A Delsarte–Yudin test of 16 mutually unbiased bases in dimension 16 as a ground state of exp(−r²) on ℂP¹⁵

N = 256 pure states of a system with 16 levels act as classical particles. Unit vectors x and y have the distance r = √(1 − |⟨x,y⟩|²). The energy E sums exp(−r²) over all 32640 pairs, and E₀ is its minimum. The candidate is 16 of the 17 mutually unbiased bases that are known to exist here.

Bounds are rounded outwards (lower ones down, upper ones up). Unlike other decimals, differences from a bound (also as percentages) use its printed value.

A vector is orthogonal to the 15 others of its basis, and has squared overlap 1/16 with the 240 in other bases.

With t = |⟨x,y⟩|², a pair has f(t) = exp(t − 1). The zonal polynomials of ℂP¹⁵ are P₁ = (16t − 1)/15, P₂ = (153t² − 34t + 1)/120, P₃ = (1140t³ − 513t² + 54t − 1)/680, … Decimals are calculated from unrounded values, and then rounded.
t | partners n | f | P₁ | P₂ | P₃
0 | 15 | 0.36787944 | −1/15 | 1/120 | −1/680
1/16 | 240 | 0.39160563 | 0 | −9/2048 | 133/139264
So E/N = ½ Σ n f = 49.751771. The candidate's structure factors S_k = 1 + Σ n P_k are S₁ = 0, S₂ = 9/128, S₃ = 10507/8704, so it's a 1-design. Any configuration's S_k are sums of squares, and for h = Σ c_k P_k,
2E/N = 256c₀ − h(1) + Σ n (f − h) + Σ_(k≥1) c_k S_k.
A bound needs h ≤ f and c₁, c₂, … ≥ 0.

Interpolating f at its own 0, 1/16, 1/16 gives Newton coefficients 0.36787944, 0.37961897, 0.19178654, and h = 0.39226666 + 0.38461082 P₁ + 0.15042081 P₂. It proves E₀/N ≥ 49.74648, and misses the candidate by (c₂S₂)/2 ≈ 0.00529.

With S₁ = 0 the 255 partners have the mean t = 1/17, so Jensen's inequality suggests a tangent there. At t = 1/17, f = 0.39016854 and f′ = 0.39016854, so the tangent is h = 0.39160299 + 0.36578301 P₁. The slack f − h = (t − 1/17)² f⁽²⁾(ξ)/2 is nonnegative, like every derivative of f. Hence E₀/N ≥ (256c₀ − h(1))/2 ≈ (256 × 0.39160299 − 0.757386)/2, and
49.74648 ≤ E₀/N ≤ 49.75178.

These bounds differ by 0.00530, which is 2.0% of the 0.267 saved over random positions. Of the slack, 94.0% comes from t = 0 and 6.0% from t = 1/16.